30 particles with the Gaussian core exp(−2r²) in a periodic 3D cell

30 identical classical particles lie in a periodic cell of volume 30, which is the primitive cell of an fcc lattice. They and their images interact by v(r) = exp(−2r²). Enclose e₀, the least value of the energy per particle e.

Bounds, including those on the frustration, are rounded outwards (lower ones down, upper ones up). Gaps come from the printed bounds.

The edges are 3.488, 3.488, 3.488, and the wave exp(2πik·x) with indices (n₁ n₂ n₃) has k² = q/24.329, where q = 3n₁² + 3n₂² + 3n₃² − 2n₁n₂ − 2n₁n₃ − 2n₂n₃. Take Ewald's split v = s + w with w = v and s = 0, as this Gaussian is wide, and let a hat denote the Fourier transform. Then e = b + ½ Σ s(r) + ½ Σ m ŵ(k). The first sum is over a particle's partners and images, averaged over particles, and the second over k ≠ 0, with m = |Σ exp(2πik·x)|²/900. The constant is b = [ŵ(0) − w(0)]/2 = 0.4843506. Both sums are nonnegative, so e₀ ≥ 0.4843.

A Bravais lattice fits if its reciprocal basis has integer indices with determinant ±30. The best found are:
basis | q | first three r (partners) | ½ Σ m ŵ | e, at most
(2 −1 2) (2 3 0) (1 −2 −2) | 27, 27, 27 | 1.014 (2), 1.046 (2), 1.109 (2) | 0.029420 | 0.513771
(1 0 3) (1 −2 −2) (4 2 2) | 24, 27, 32 | 0.993 (2), 1.091 (2), 1.145 (2) | 0.03052 | 0.51488
(1 −2 1) (0 2 3) (3 2 0) | 24, 27, 27 | 1.033 (4), 1.046 (2), 1.163 (2) | 0.0339 | 0.5183
(3 2 3) (0 2 3) (1 4 1) | 24, 27, 36 | 0.923 (2), 1.145 (2), 1.163 (2) | 0.0349 | 0.5193
The best of 304 numerical descents is lower by 3.6×10⁻⁵. A particle's nearest partners average 2.6 at 1.00–1.03, 0.8 at 1.05–1.06, 1.2 at 1.08–1.10, 1 at 1.11–1.12, 0.4 at 1.13 and 2 at 1.16, and its verified energy gives e₀ ≤ 0.513735.

Following Delsarte and Yudin, move a function g(x) = Σ g_k cos(2πk·x)/30 from the first sum to the second. Both stay nonnegative if g lies below s summed over images and g_k ≥ −ŵ(k), and the bound rises by [g₀ − g(0)]/2. Linear programs find g, and Taylor bounds on boxes prove the inequality. Gaps are relative to the 0.0294 between b and the upper bound. Unused waves have g_k = 0, so their ½ Σ m ŵ is dropped, which is listed for the best trial on the same scale. The relaxed (dual) optimum can give an unused wave an impossible m ≤ −0.002, and the first with k² < 5.5 is named.
q up to | waves | lower bound | gap | dropped | violated | seconds
8 | 26 | no gain | – | 100% | m(6 6 4) = −0.0051 | 0.04
16 | 64 | no gain | – | 100% | m(6 4 2) = −0.0065 | 0.05
27 | 168 | 0.4900 | 81% | 17% | m(4 3 3) = −0.032 | 0.3
59 | 530 | 0.50755 | 21% | under 0.1% | m(5 5 3) = −0.20 | 0.9
88 | 892 | 0.50801 | 19% | under 0.1% | m(7 4 4) = −0.025 | 2.7
116 | 1362 | 0.508026 | 19% | under 0.1% | m(7 6 3) = −0.016 | 6.3
So 0.508026 ≤ e₀ ≤ 0.513735.

Some waves of the best certificate, with m averaged over those related by symmetry (uncertified; 0 means zero within the solvers' tolerance):
indices | number | q | k | ŵ | ŵ + g_k | m, relaxed | m, trial
(1 1 1) | 8 | 3 | 0.351 | 1.07 | 0.953 | 0 | 4×10⁻⁸
(1 1 0) | 6 | 4 | 0.405 | 0.875 | 0.768 | 0 | 3×10⁻⁵
(2 1 1) | 12 | 8 | 0.573 | 0.389 | 0.315 | 0 | 1×10⁻⁷
(2 2 1) | 24 | 11 | 0.672 | 0.211 | 0.157 | 0 | 9×10⁻⁶
(2 2 2) | 8 | 12 | 0.702 | 0.173 | 0.123 | 0 | 4×10⁻⁷
(2 2 0) | 6 | 16 | 0.811 | 0.0767 | 0.0445 | 0 | 2×10⁻⁶
(3 2 2) | 24 | 19 | 0.884 | 0.0417 | 0.0179 | 0 | 1×10⁻⁶
(3 2 1) | 24 | 20 | 0.907 | 0.0341 | 0.0127 | 0 | 8×10⁻⁶
(3 3 2) | 24 | 24 | 0.993 | 0.0151 | 0.0023 | 0 | 0.0044
(3 3 1) | 24 | 27 | 1.053 | 0.00824 | 0 | 0.098 | 0.24
(3 3 3) | 8 | 27 | 1.053 | 0.00824 | 0 | 0.0049 | 0.0019
(4 2 2) | 12 | 32 | 1.147 | 0.00299 | 0 | 0.64 | 0.16
(4 3 2) | 48 | 35 | 1.199 | 0.00163 | 0 | 0.061 | 0.0062
(3 3 0) | 6 | 36 | 1.216 | 0.00133 | 0.00025 | 0 | 0.00045
(4 3 3) | 24 | 36 | 1.216 | 0.00133 | 0.00011 | 0 | 0.084
(4 3 1) | 24 | 40 | 1.282 | 0.000590 | 0.00064 | 0 | 0.0080
(5 3 2) | 24 | 52 | 1.462 | 5.17×10⁻⁵ | 0.00099 | 0 | 0.072
Over all waves, and from unrounded values, the trial's ½ Σ (ŵ + g_k) m is 36% of the gap, with 15% from (5 3 2), and its pairs' s − g is the rest.

The infinite bcc crystal has e = 0.5079314. This cell provably frustrates it, by between 9.4×10⁻⁵ and 0.0059 per particle.